A particle in a polyiamond of 43 triangles

·· ·· ▲A ·· ·· ·· ▲B ·· ▲C ·· ·· ··
·· ▲D ▼E ▲F ▼G ▲H ▼I ▲J ▼K ▲L ▼M ▲N
▲O ▼P ▲Q ▼R ▲S ▼T ▲U ▼V ▲W ▼X ▲Y ▼Z
▼a ▲b ▼c ▲d ▼e ▲f ▼g ▲h ▼i ▲j ▼k ··
▲l ▼m ▲n ▼o ▲p ▼q ·· ·· ·· ·· ·· ··

These equilateral triangles of side 1 are joined along their common edges. Bound the lowest eigenvalue λ₁ of the continuum −∇² with hard walls. Where is the particle?

Bounds are rounded outwards (lower ones down, upper ones up), and the tabulated levels μ are rounded down. Gaps come from the printed bounds.

The area is 43√3/4, so Faber–Krahn gives λ₁ ≥ 0.9757. Along the three lattice directions, chord lengths ℓ are at most (6, 5, 4) in I, J, S, V, d, e and f; (6, 4, 4) in F, Q, R and c; (6, 5, 3) in H, K, T, U and g. Each chord costs at least π²/ℓ², |∇ψ|² is 2/3 of the three squared derivatives' sum, and no triangle, listed or not, has a smaller Σ1/ℓ² than the first, so λ₁ ≥ (2π²/3)(1/36 + 1/25 + 1/16) ≥ 0.8571.

Crouzeix–Raviart functions are linear on each triangle and match only at edge midpoints. Their lowest level μ obeys μu = 16u − 4s, where s sums u over the other edges of an edge's two triangles. By Collatz–Wielandt, the largest s/u for any positive u on the 54 inner edges bounds μ from below:

edge | u | s | s/u ≤
AE | 18 | 24 + 41 = 65 | 3.612
BI | 32 | 60 + 58 = 118 | 3.688
CK | 25 | 52 + 38 = 90 | 3.600
DE | 24 | 18 + 29 + 41 = 88 | 3.667
DP | 29 | 24 + 27 + 54 = 105 | 3.621
EF | 41 | 18 + 24 + 43 + 67 = 152 | 3.708
FG | 43 | 41 + 67 + 50 = 158 | 3.675
FR | 67 | 41 + 43 + 75 + 89 = 248 | 3.702
GH | 50 | 43 + 60 + 81 = 184 | 3.680
HI | 60 | 32 + 50 + 81 + 58 = 221 | 3.684
HT | 81 | 50 + 60 + 96 + 92 = 298 | 3.680
IJ | 58 | 32 + 60 + 52 + 71 = 215 | 3.707
JK | 52 | 25 + 58 + 71 + 38 = 192 | 3.693
JV | 71 | 58 + 52 + 84 + 69 = 263 | 3.705
KL | 38 | 25 + 52 + 24 + 40 = 141 | 3.711
LM | 24 | 38 + 40 + 9 = 87 | 3.625
LX | 40 | 38 + 24 + 52 + 34 = 148 | 3.700
MN | 9 | 24 + 7 = 31 | 3.445
NZ | 7 | 9 + 16 = 25 | 3.572
OP | 27 | 29 + 15 + 54 = 98 | 3.630
Oa | 15 | 27 + 27 = 54 | 3.600
PQ | 54 | 29 + 27 + 75 + 68 = 199 | 3.686
QR | 75 | 67 + 54 + 68 + 89 = 278 | 3.707
Qc | 68 | 54 + 75 + 53 + 69 = 251 | 3.692
RS | 89 | 67 + 75 + 96 + 92 = 330 | 3.708
ST | 96 | 81 + 89 + 92 + 92 = 354 | 3.688
Se | 92 | 89 + 96 + 79 + 76 = 340 | 3.696
TU | 92 | 81 + 96 + 84 + 79 = 340 | 3.696
UV | 84 | 71 + 92 + 79 + 69 = 311 | 3.703
Ug | 79 | 92 + 84 + 67 + 49 = 292 | 3.697
VW | 69 | 71 + 84 + 52 + 49 = 256 | 3.711
WX | 52 | 40 + 69 + 49 + 34 = 192 | 3.693
Wi | 49 | 69 + 52 + 34 + 26 = 181 | 3.694
XY | 34 | 40 + 52 + 16 + 17 = 125 | 3.677
YZ | 16 | 7 + 34 + 17 = 58 | 3.625
Yk | 17 | 34 + 16 + 12 = 62 | 3.648
ab | 27 | 15 + 53 + 31 = 99 | 3.667
bc | 53 | 68 + 27 + 31 + 69 = 195 | 3.680
bm | 31 | 27 + 53 + 14 + 20 = 114 | 3.678
cd | 69 | 68 + 53 + 79 + 55 = 255 | 3.696
de | 79 | 92 + 69 + 55 + 76 = 292 | 3.697
do | 55 | 69 + 79 + 28 + 28 = 204 | 3.710
ef | 76 | 92 + 79 + 67 + 44 = 282 | 3.711
fg | 67 | 79 + 76 + 44 + 49 = 248 | 3.702
fq | 44 | 76 + 67 + 20 = 163 | 3.705
gh | 49 | 79 + 67 + 34 = 180 | 3.674
hi | 34 | 49 + 49 + 26 = 124 | 3.648
ij | 26 | 49 + 34 + 12 = 95 | 3.654
jk | 12 | 17 + 26 = 43 | 3.584
lm | 14 | 31 + 20 = 51 | 3.643
mn | 20 | 31 + 14 + 28 = 73 | 3.650
no | 28 | 55 + 20 + 28 = 103 | 3.679
op | 28 | 55 + 28 + 20 = 103 | 3.679
pq | 20 | 44 + 28 = 72 | 3.600

So μ ≥ 16 − 4×141/38 = 22/19, from KL and ef. Liu's bound 1/λ₁ ≤ 1/μ + (0.1893h)² allows for what such functions miss on triangles of side h. With h = 1 it gives λ₁ ≥ 1.111. From above, take a continuous piecewise linear ψ with these values on the lattice with h = 1/2, where dots lie on the wall:

             ·               ·       ·
           ·   ·           ·   ·   ·   ·
         ·   2   ·   ·   ·   3   ·   2   ·   ·   ·
       ·   5   7   8   9   9   8   7   5   3   1   ·
     ·   6  11  14  15  15  14  12   9   6   4   1   ·
   ·   6  11  16  18  19  17  15  12   9   5   2   ·
 ·   4   9  15  18  19  18  15  12   9   6   3   ·
   ·   5  11  15  16  15  12   8   6   4   2   ·
     ·   6  10  12  11   8   ·   ·   ·   ·   ·
   ·   2   4   6   6   5   ·
 ·   ·   ·   ·   ·   ·   ·

With Σψ² = 7132 and Σψψ′ = 19538 over neighbouring pairs, λ₁ ≤ 32(21396 − 19538)/(21396 + 19538) ≤ 1.453. On finer meshes, the same two methods give:

h | edges | μ | lower | upper | gap/upper | time
1/2 | 237 | 1.3205 | 1.305 | 1.442 | 9.5% | 20 ms
1/4 | 990 | 1.3527 | 1.348 | 1.394 | 3.3% | 30 ms
1/8 | 4044 | 1.3641 | 1.363 | 1.379 | 1.2% | 90 ms
1/16 | 16344 | 1.3682 | 1.3679 | 1.3734 | 0.40% | 1.2 s (also bounding λ₂ to λ₅)

Given λ₂ ≥ 2.25 from the last mesh, Lehmann–Goerisch with 3077 quartic functions narrows this to 1.370625 ≤ λ₁ ≤ 1.370652.

From the largest down, the probabilities in the best trial state, and in brackets those of the Crouzeix–Raviart eigenvector at h = 1 (both uncertified), are S 9.6% (8.7%), T 8.2% (8.1%), e 8.0% (7.0%), U 7.1% (7.4%), R 7.0% (6.1%), d 5.6% (4.7%), Q 5.3% (4.4%), c 5.0% (4.0%), V 4.9% (5.7%), g 4.1% (4.5%), f 4.0% (4.2%), H 3.7% (4.2%) and the other 31 together 27.5% (31.0%).